An image state above a dielectric film

A film of thickness d = 2 and permittivity 2 lies on a metal, so v = (1/12)/z + (2/9)Σ (−1/3)ⁿ⁻¹/(z + 2n) over n ≥ 1. In atomic units H = −½ d²/dz² + V on the continuum z > 0, with a hard wall at 0 and V = −v. Enclose E, the lowest level.

Bounds are rounded outwards (lower ones down, upper ones up), and coefficients so as to raise the parabola. Gaps and percentages come from the printed numbers.

Near 0, v ≈ (1/12)/z + 0.09589, and far out v ≈ 0.25/z − 0.25/z². Since V ≥ −0.25/z, the Coulomb level with no nodes, n = 1, gives E ≥ −0.25²/(2·1²) = −1/32. V is concave in z², so it lies below the parabola −0.03312 + 0.0001038z² that touches at z = 10. Its frequency is ω = √0.0002076, so E ≤ −0.03312 + 1.5ω ≤ −0.0115.

The positive function ψ = z (z + 2.2)^(0.242) exp(−0.199z) has
  Hψ/ψ = V − 0.0198005 + 0.089/z + 0.158158/(z + 2.2) + 0.091718/(z + 2.2)².
Interval arithmetic shows that this exceeds −0.0203 everywhere, so by Barta's theorem E does too.
Some values, each from the unrounded v:
z | z·v | V | parabola | Hψ/ψ
0.3 | 0.108 | −0.360 | −0.0331 | −0.00550
0.8 | 0.137 | −0.171 | −0.0331 | −0.0166
2 | 0.175 | −0.0873 | −0.0327 | −0.0198
4 | 0.202 | −0.0505 | −0.0315 | −0.0202
6 | 0.215 | −0.0359 | −0.0294 | −0.0202
8 | 0.223 | −0.0278 | −0.0265 | −0.0201
10 | 0.228 | −0.0228 | −0.0227 | −0.0201
20 | 0.238 | −0.0119 | 0.00840 | −0.0199
40 | 0.244 | −0.00610 | 0.133 | −0.0199

Temple's E ≥ ⟨H⟩ − variance/(ρ − ⟨H⟩) needs a floor ρ under all but one level. Counting nodes in a staircase below V gives ρ = −0.0063. The trial φ = z (1 + (53/300)z)exp(−0.26z) has Hφ = z (3901/90000 − (8957/1500000)z)exp(−0.26z) + (V + (1/12)/z)φ, so ⟨H⟩ ≈ 0.01636 − 0.03632 = −0.01996, the first term being kinetic, with variance 4.41e-6. Subtracting 4.41e-6/0.0137 gives E ≥ −0.02029.

Lehmann's and Ritz's bounds from z (1 + (α − 1/12)z)exp(−αz), with a geometric sequence of α chosen afresh in each row. The moments (uncertified) are Ritz's, and the variance is that of the mixture with the highest Temple bound. Gaps are relative to the binding at the best upper bound.
functions | first α | ratio | ⟨z⟩ | ⟨v⟩ | variance | lower | upper | gap/binding | seconds, given the α
1 | 0.26 | – | 7.86 | 0.0363 | 4.4e-6 | −0.02029 | −0.01995 | 0.017 | 0.01
2 | 0.24 | 2 | 8.24 | 0.0352 | 4.2e-7 | −0.020070 | −0.020044 | 0.0013 | 0.01
3 | 0.12 | 2 | 8.43 | 0.0349 | 3.5e-7 | −0.0200623 | −0.0200558 | 3.2e-4 | 0.02
5 | 0.2 | 1.5 | 8.45 | 0.0348 | 3.5e-8 | −0.02005724 | −0.02005655 | 3.4e-5 | 0.02
8 | 0.1 | 1.5 | 8.44 | 0.0348 | 9.4e-12 | −0.02005693926 | −0.02005693877 | 2.4e-8 | 0.02

So −0.02005693926 ≤ E ≤ −0.02005693877. Half of the variance comes from z < 4.7 with one function, and from z < 57 with 8. Relative to the binding energy, the earlier lower bounds fall short of the best upper one by 56% (Coulomb) and 1.2% (Barta). The state is bound by about 546 meV, 0.45 nm above the wall on average.

Some low levels:
level | parabola | lower | upper
1 | −0.0115 | −0.020057 | −0.020056
2 | −0.00245 | −0.006159 | −0.006158
3 | −0.001015 | −0.002953 | −0.002952
4 | −0.00055 | −0.001727 | −0.001726
The first two levels' upper bounds give binding energies in the ratio 3.3, against 4 for 1/z.